Testing whether energies add for a cosh-type well on the line

A particle on the line has H = −d²/dx² + V with V = (1/4) cosh⁴x − 60 sech⁴x (ħ²/2m = 1). E₀ is its lowest energy. The ground state has no node, so work among even states. Put y = sech²x ∈ (0, 1], so that y′ = −2y tanh x, tanh²x = 1 − y and V = 1/(4y²) − 60y². Let e₁ and e₂ be the corresponding energies with V replaced by V₁ = −60y² and by V₂ = 1/(4y²). Prove or refute the claim E₀ ≥ e₁ + e₂.

Bounds are rounded outwards (lower ones down, upper ones up). Percentages and bounds on e₁ + e₂ come from the rounded numbers as printed.

Adding the two Hamiltonians counts the kinetic energy twice, so the claim is not automatic. For real W(x), integrating ‖ψ′ + Wψ‖² by parts gives H = A†A + U, with A = d/dx + W and U = V + W′ − W². As A†A ≥ 0, H ≥ inf U, and a number lies under U if the difference can be written with no negative term.

For V₁. With W = (a + by) tanh x, U = −a² + (a² − 2ab + a − 2b)y + (2ab − b² + 3b − 60)y² + b²y³, and inf U is largest near a = 7.07 and b = 3.02. For W = (83/12 + 19y/6) tanh x,
  W′ = 7y/12 + 19y²/2 and W² = 6889/144 − 581y/144 − 304y²/9 − 361y³/36
  U = −6889/144 + 665y/144 − 301y²/18 + 361y³/36
  U + 999/20 = (y − 19/20)²(839/360 + 361y/36) + (307/48000 − 19y/4800) ≥ 0
so e₁ ≥ −999/20 = −49.95.

For V₂. With W = (a/y + b) tanh x, U = (1/4 − a²)/y² + (a² − 2ab + 2a)/y + 2ab − b² − a + (b² + b)y, and inf U is largest near a = 0.500 and b = 0.663. For W = (1/(2y) + 3/4) tanh x,
  W′ = 1/y − 1/2 + 3y/4 and W² = 1/(4y²) + 1/(2y) − 3/16 − 9y/16
  U = 1/(2y) − 5/16 + 21y/16
  y(U − 103/80) = 1/2 − 8y/5 + 21y²/16 = (32/25)(y − 5/8)² + 13y²/400 ≥ 0
so e₂ ≥ 103/80 > 1.28.

For V. The state ψ = (sech x)^a has ⟨yⁿ⁺¹⟩/⟨yⁿ⟩ = 2(a + n)/(2a + 2n + 1), and kinetic energy a²/(2a + 1). So ⟨H⟩ = a²/(2a + 1) + (2a − 1)(2a − 3)/(16(a − 1)(a − 2)) − 240a(a + 1)/((2a + 1)(2a + 3)), which has a minimum near a = 9.79, and a = 9 gives E₀ ≤ 81/19 + 255/896 − 7200/133 < −49.58.

So E₀ ≤ −49.58 < −48.67 ≤ e₁ + e₂, and the claim is false. Numerically (uncertified) e₁ ≈ −49.903, e₂ ≈ 1.439 and E₀ ≈ −49.621, so the sum is off by 11% of the zero-point energy (10.1).